Solvable potentials from below for a well between two plateaus

(a) A particle on the line has H = −d²/dx² + V with V = 36 tanh⁴x + tanh x (ħ²/2m = 1). E₀ < E₁ < … are its levels. Bound the first levels from below, each by its own solvable potential, and enclose the spacing E₁ − E₀.
(b) As in (a), with V = 36 tanh⁴x + 9 tanh x.

Bounds are rounded outwards (lower ones down, upper ones up). Percentages and bounds on E₁ − E₀ come from the rounded numbers as printed.

(a) Put t = tanh x ∈ (−1, 1), so that t′ = 1 − t² and V = 36t⁴ + t, which tends to 35 on the left and 37 on the right.

By the min–max principle, V ≥ V₀ + C everywhere puts each level at least C above the matching level of V₀. The best V₀ can differ for each n.

Level n = 0. The Rosen–Morse potential V₀ = 12t² + t has levels eₙ = 12 − (3 − n)² − (1/4)/(3 − n)² while 3 − n > √2/2, and a continuum from 11. Since
  V − V₀ + 1 = 36t⁴ − 12t² + 1 = 36(t² − 1/6)² ≥ 0
min–max gives E₀ ≥ 107/36 − 1 = 71/36.

Level n = 1. The Rosen–Morse potential V₀ = 20t² + t has levels eₙ = 20 − (4 − n)² − (1/4)/(4 − n)² while 4 − n > √2/2, and a continuum from 19. Since
  V − V₀ + 25/9 = 36t⁴ − 20t² + 25/9 = 36(t² − 5/18)² ≥ 0
min–max gives E₁ ≥ 395/36 − 25/9 = 295/36.

Level n = 2. The Rosen–Morse potential V₀ = 30t² + 5t/4 has levels eₙ = 30 − (5 − n)² − (25/64)/(5 − n)² while 5 − n > √10/4, and a continuum from 115/4. Since
  V − V₀ + 13/2 = 36t⁴ − 30t² − t/4 + 13/2 = 36(t² − 5/12)² + (1/4)(1 − t) ≥ 0
min–max gives E₂ ≥ 12071/576 − 13/2 = 8327/576.

Upper bounds. The eigenvalues of H on any two-dimensional subspace, its Ritz values, lie above E₀ and E₁ in turn. Take φ = (sech x)^(11/3) and the orthogonal χ = tφ. Matrix elements are taken as (g, Hh) = ∫(g′h′ + Vgh). Averaging over the normalized φ², (n + 22/3)⟨tⁿ⁺¹⟩ = n⟨tⁿ⁻¹⟩, so ⟨t⟩ = 0, ⟨t²⟩ = 3/25, ⟨t³⟩ = 0, ⟨t⁴⟩ = 27/775, ⟨t⁵⟩ = 0 and ⟨t⁶⟩ = 81/5735. Then
  (φ, Hφ) = ⟨36t⁴ + 121t²/9 + t⟩ = 972/775 + 121/75 = 6667/2325
  (φ, Hχ) = ⟨36t⁵ + 154t³/9 + t² − 11t/3⟩ = 3/25
  (χ, Hχ) = ⟨36t⁶ + 196t⁴/9 + t³ − 28t²/3 + 1⟩ = 2916/5735 + 588/775 − 28/25 + 1 = 6579/5735
  ‖χ‖² = ⟨t²⟩ = 3/25
The Ritz values solve (E − 6667/2325)(E − 10965/1147) = 3/25, so E₀ ≤ 534527/86025 − √((287848/86025)² + 3/25) < 2.85 and E₁ ≤ 534527/86025 + √((287848/86025)² + 3/25) < 9.58.

So 1.97 ≤ E₀ ≤ 2.85 and 8.19 ≤ E₁ ≤ 9.58, which gives 5.34 ≤ E₁ − E₀ ≤ 7.61. Numerically (not certified) the levels are 2.810, 9.483 and 16.815, so the lower bounds 1.97, 8.19 and 14.45 miss by 13%, 19% and 35% of the first spacing.

(b) Put t = tanh x ∈ (−1, 1), so that t′ = 1 − t² and V = 36t⁴ + 9t, which tends to 27 on the left and 45 on the right.

Level n = 0. The Rosen–Morse potential V₀ = 130t²/9 + 80t/9 has levels eₙ = 130/9 − (10/3 − n)² − (1600/81)/(10/3 − n)² while 10/3 − n > 2√10/3, and a continuum from 50/9. Since
  V − V₀ + 8/5 = 36t⁴ − 130t²/9 + t/9 + 8/5 = 36(t² − 1/5)² + (t + 1)(7/45 − 2t/45) + 1/225 ≥ 0
min–max gives E₀ ≥ 14/9 − 8/5 = −2/45.

Level n = 1. The Rosen–Morse potential V₀ = 99t²/4 + 9t has levels eₙ = 99/4 − (9/2 − n)² − (81/4)/(9/2 − n)² while 9/2 − n > 3√2/2, and a continuum from 63/4. Since
  V − V₀ + 13/3 = 36t⁴ − 99t²/4 + 13/3 = 36(t² − 11/32)² + 61/768 ≥ 0
min–max gives E₁ ≥ 1063/98 − 13/3 = 1915/294.

Level n = 2. The Rosen–Morse potential V₀ = 143t²/4 + 33t/4 has levels eₙ = 143/4 − (11/2 − n)² − (1089/64)/(11/2 − n)² while 11/2 − n > √66/4, and a continuum from 55/2. Since
  V − V₀ + 19/2 = 36t⁴ − 143t²/4 + 3t/4 + 19/2 = 36(t² − 1/2)² + (t + 1)(t/4 + 1/2) ≥ 0
min–max gives E₂ ≥ 17335/784 − 19/2 = 9887/784.

Upper bounds. Take φ = e^(−x) sech⁴x and the orthogonal χ = (t + 1/4)φ. Averaging over the normalized φ², (n + 8)⟨tⁿ⁺¹⟩ = n⟨tⁿ⁻¹⟩ − 2⟨tⁿ⟩, so ⟨t⟩ = −1/4, ⟨t²⟩ = 1/6, ⟨t³⟩ = −1/12, ⟨t⁴⟩ = 2/33, ⟨t⁵⟩ = −5/132 and ⟨t⁶⟩ = 25/858. Then
  (φ, Hφ) = ⟨36t⁴ + 16t² + 17t + 1⟩ = 24/11 + 8/3 − 17/4 + 1 = 211/132
  (φ, Hχ) = ⟨36t⁵ + 9t⁴ + 20t³ + 22t² + 5t/4 − 3/4⟩ = −15/11 + 6/11 − 5/3 + 11/3 − 5/16 − 3/4 = 21/176
  (χ, Hχ) = ⟨36t⁶ + 18t⁵ + 109t⁴/4 + 29t³ + t² − 39t/16 + 9/16⟩ = 150/143 − 15/22 + 109/66 − 29/12 + 1/6 + 39/64 + 9/16 = 25823/27456
  ‖χ‖² = ⟨t² + t/2 + 1/16⟩ = 1/6 − 1/8 + 1/16 = 5/48
The Ritz values solve (E − 211/132)(E − 25823/2860) = 1323/9680, so E₀ ≤ 11398/2145 − √((31877/8580)² + 1323/9680) < 1.59 and E₁ ≤ 11398/2145 + √((31877/8580)² + 1323/9680) < 9.05.

So −0.05 ≤ E₀ ≤ 1.59 and 6.51 ≤ E₁ ≤ 9.05, which gives 4.92 ≤ E₁ − E₀ ≤ 9.10. Numerically (not certified) the levels are 1.480, 8.912 and 15.853, so the lower bounds −0.05, 6.51 and 12.61 miss by 21%, 32% and 44% of the first spacing.